One electron on the bare nuclei of C₆H₆OS (SMILES CC(=O)c1cccs1)

The 14 nuclei of C₆H₆OS are fixed by this idealized Z-matrix, in bohr and degrees:
C1
C2 C1 2.85
O3 C2 2.35 C1 119
C4 C2 2.75 C1 117 O3 180
C5 C4 2.6 C2 130 C1 0
C6 C5 2.7 C4 113 C2 180
C7 C6 2.6 C5 112 C4 0
S8 C7 3.25 C6 112 C5 0
H9 C1 2.05 C2 110 O3 −120
H10 C1 2.05 C2 109 O3 0
H11 C1 2.05 C2 110 O3 120
H12 C5 2.05 C4 124 C2 0
H13 C6 2.05 C5 125 C4 180
H14 C7 2.05 C6 128 C5 180
One nonrelativistic electron in ℝ³ has H = −½Δ − Σ Zᵢ/rᵢ in atomic units. We enclose the deepest levels of this ion, C₆H₆OS⁶⁵⁺.

Bounds are rounded outwards (lower ones down, upper ones up). Percentages come from the printed numbers.

Near a nucleus Z, the other 13 attract by Φ + U₁ + U₂ + …, where the multipole Uₗ has the angular mean square (Mₗrˡ)²/(2l+1), so M₁ is the field. Its 1s level should be near e = −Z²/2 − Φ. Distances are shown rounded, but all sums use them unrounded.
S8: Φ = 6/7.80 + 6/5.19 + 8/5.72 + 6/3.27 + 2×6/4.86 + 6/3.25 + 2×1/8.39 + 1/9.21 + 2×1/6.84 + 1/4.63 ≈ 10.327, so e ≈ −138.327. The fields, 0.57 from C7, 0.56 from C4, 0.25 from C5, 0.25 from C6 and 9 more, combine to M₁ = 1.52; M₂ = 0.285 and M₃ = 0.084.

Cutting space into disjoint balls and their exterior, with Neumann conditions, lowers every level. For a nucleus alone in a ball of radius d, the slopes of hydrogen's regular s and p solutions at Zd give floors, in units of Z²: S (d = 0.9) has its first two levels above −0.501×256 and −0.127×256; O (d = 0.6) has no level under −0.509×64; C (d = 0.7) has no level under −0.522×36; H (d = 0.6) has no level under −2.557. In O3's ball the others attract by at most Σ Z/(distance − 0.6) ≈ 6/3.89 + 6/1.75 + 6/3.91 + 6/6.36 + 6/8.29 + 6/7.96 + 16/5.12 + 2×1/5.22 + 1/4.06 + 1/7.25 + 1/10.3 + 1/9.68, which rounds up to 13.1. The exterior's potential is harmonic, so it is lowest on some ball's surface. For each ball, here are that attraction, the floors under its first two levels, and the floor under the potential on its surface.
ball | others | first | second | surface
C1 | 14.0 | −32.8 | – | −22.6
C2 | 18.8 | −37.6 | – | −27.4
O3 | 13.1 | −45.7 | – | −26.5
C4 | 20.3 | −39.1 | – | −28.9
C5 | 17.3 | −36.1 | – | −25.9
C6 | 16.0 | −34.8 | – | −24.6
C7 | 16.8 | −35.6 | – | −25.4
S8 | 13.1 | −141.4 | −45.7 | −30.9
H12 (the worst H) | 15.7 | −18.3 | – | −17.4
So at most one level lies under ρ = −45.7, set by O3's first level, and the ground energy is at least −141.4, against −2178 for the united atom. The balls tried give no ρ a full hartree above the 1s levels of C and O, so those aren't enclosed.

With that count, Temple's lower bound lies about σ²/(−45.7 − e) under the energy of a trial function with variance σ². A plain 1s has σ² ≈ M₁²/Z² + 9M₂²/2Z⁴ + 45M₃²/Z⁶. The factor 1 + Σ Uₗ(1/(lZ²) + r/((l+1)Z)), over l ≤ L, cancels those multipoles and gains about 9M₁²/4Z⁴ + 15M₂²/2Z⁶ + 525M₃²/8Z⁸.
S8: σ² ≈ 1.52²/256 + 0.285²/14564 + 0.084²/372827 ≈ 0.0090, and with every remainder bounded it is at most 0.0090, costing 0.0090/92.6 = 9.7×10⁻⁵. Polarizing gains 7.9×10⁻⁵ + 3.6×10⁻⁸ + 1.1×10⁻¹⁰, and leaves σ² ≤ 6.0×10⁻⁶, 6.5×10⁻⁸, 4.5×10⁻⁸ for L = 1, 2, 3.

Temple's and Ritz's bounds take 0.1 s of interval arithmetic. The table has the level's enclosure without polarization, its widths before rounding as L grows, and the best enclosure.
level | near | L=0 | widths at L=1, 2, 3 | best | width/Φ
1 | S8 | [−138.326768, −138.326669] | 6×10⁻⁸, 6×10⁻¹⁰, 4×10⁻¹⁰ | [−138.326749015, −138.326749013] | 2×10⁻⁸%

To more digits S8's e is in [−138.3266700, −138.3266699], so level 1 lies between 7.90×10⁻⁵ and 7.92×10⁻⁵ below it. The balls' −141.4 was 2.2% too low.